6 + 10 unequal charges on the sphere S² with the Coulomb repulsion 1/r

16 classical particles lie on the unit sphere in ℝ³: 6 of kind A with charge q = 1 and 10 of kind B with charge q = 3. A pair at chord distance r has the energy qq′ times 1/r. Enclose the lowest total energy E₀.

Bounds are rounded outwards (lower ones down, upper ones up). Unless stated otherwise, gaps come from the printed bounds, and shares of the gap are rounded so that they add up.

With t = x·y = 1 − r²/2, two unit charges have f(t) = 1/(2 − 2t)^(1/2). The zonal polynomials of S² are P₁ = t, P₂ = (3t² − 1)/2, P₃ = (5t³ − 3t)/2, P₄ = (35t⁴ − 30t² + 3)/8, … By the addition theorem, Σ_ij z_i z_j P_k(t_ij) ≥ 0 for any weights z.

First take z = q. Then any h = Σ c_k P_k ≤ f with c₁, c₂, … ≥ 0 gives E₀ ≥ [1296c₀ − 96h(1)]/2, as Σq = 36 and Σq² = 96. That is the Delsarte–Yudin problem for M = 27/2 ≈ 13.5 equal particles. If their low multipoles vanished, a particle's partners would have Σ t^j = M⟨t^j⟩ − 1, with the uniform average ⟨t^j⟩, that is −1, 3.5, −1, 1.7, −1, 0.9286, … The best h of degree m touches f at the nodes t of their Gauss or Radau rule, with weights w, and proves 48 Σ w f. The table uses the unrounded t and w.
m | t (w) | f(t) | lower bound
1 | −2/25 (12.5) | 0.6804 | 408.2
2 | −1 (3.05), 5/23 (9.45) | 0.5000, 0.7993 | 435.7
3 | −0.629 (5.95), 0.418 (6.55) | 0.5540, 0.9272 | 449.77
4 | −1 (1.23), −0.409 (5.89), 0.489 (5.39) | 0.5000, 0.5957, 0.9892 | 453.53
5 | −0.874 (2.27), −0.301 (5.2), 0.508 (5.02) | 0.5166, 0.6200, 1.008 | 454.21

A single h touches f at the same t for all pairs, whatever their charges. Instead give pairs of the kinds a and b their own h_ab = c_ab + Σ G_k[a, b] P_k ≤ f. If the matrices G_k are positive semidefinite, each multipole term T_k = ½ Σ_ij q_i q_j G_k[a_i, a_j] P_k(t_ij) is nonnegative, and E is a constant plus Σ_pairs qq′(f − h_ab) + Σ T_k. A certificate of degree 4, checked in interval arithmetic, is
h_AA = 0.8522 + 0.6312 P₁ + 0.4178 P₂ + 0.2622 P₃ + 0.1233 P₄
h_AB = 0.84659 + 0.576 P₁ + 0.3437 P₂ + 0.1757 P₃ + 0.0614 P₄
h_BB = 0.83199 + 0.5257 P₁ + 0.2828 P₂ + 0.1197 P₃ + 0.0306 P₄
The G_k pass an exact positivity test, with determinants 4.6×10⁻⁵, 2.4×10⁻⁵, 0.00051, 3.0×10⁻⁶. The constant is qq′c_ab for each pair, less ½q² Σ_k G_k[a, a] for each particle:
E₀ ≥ 15 × 0.8522 + 180 × 0.84659 + 405 × 0.83199 − 3 × 1.4345 − 45 × 0.9588 = 454.67565.

Semidefinite programs give the best certificates. The middle columns are the dual optimum's nearest shell with at least 0.05 partners, as t (partners), and are uncertified.
degree | A around A | A around B | B around B | lower bound | seconds
1 | 0.019 (5) | −0.04 (6) | −0.101 (9) | 408.3 | 0.07
2 | 0.357 (4.58) | 0.275 (4.33) | 0.184 (6.9) | 436.0 | 0.1
4 | 0.704 (3.32) | 0.578 (2.06) | 0.428 (4.3) | 454.70 | 0.2
5 | 0.776 (1.85) | 0.622 (1.97) | 0.435 (4.09) | 455.998 | 0.2
6 | 0.787 (1.26) | 0.63 (2.11) | 0.431 (4.02) | 456.097 | 0.3
10 | 0.776 (0.08) | 0.637 (2.47) | 0.448 (3.42) | 456.340 | 0.5
18 | 0.777 (0.09) | 0.638 (2.46) | 0.447 (3.43) | 456.341 | 0.8

The best of 800 numerical descents (point group Cs) has its nearest pairs in these ranges (up to four in a row).
pairs | t (partners) | energy of all such pairs
A around A | 0.81 (0.33), 0.2 (0.67), 0.12 (0.33), 0.03 (0.67) | 10.865
A around B | 0.69 to 0.61 (2.1), 0.54 (0.2), 0.18 (0.2), 0.03 to −0.08 (0.6) | 149.165
B around B | 0.49 to 0.36 (3.6), −0.05 (0.2), −0.11 to −0.18 (1.6), −0.28 (0.4) | 296.556
So 456.341 ≤ E₀ ≤ 456.586. Relative to the correlation energy (the 143.4 saved over random positions), the gap is 1.7% with a single h of degree 5, and with matrices 34% at degree 1, 14% at 2, 1.3% at 4, 0.41% at 5, 0.34% at 6, 0.17% at 10 and 0.17% at 18.

From unrounded values, the last gap comes from f − h on AB pairs (23%), f − h on BB pairs (18%), T₄ (14%), T₆ (12%) and other terms, each no larger (33% in all). In the degree-18 certificate, the top eigenvectors of G₁, G₂, …, times the charges, weight a B 2.64, 2.29, 1.86, 1.34, 0.75, 0.07, −0.67 times as much as an A, against the charge ratio 3.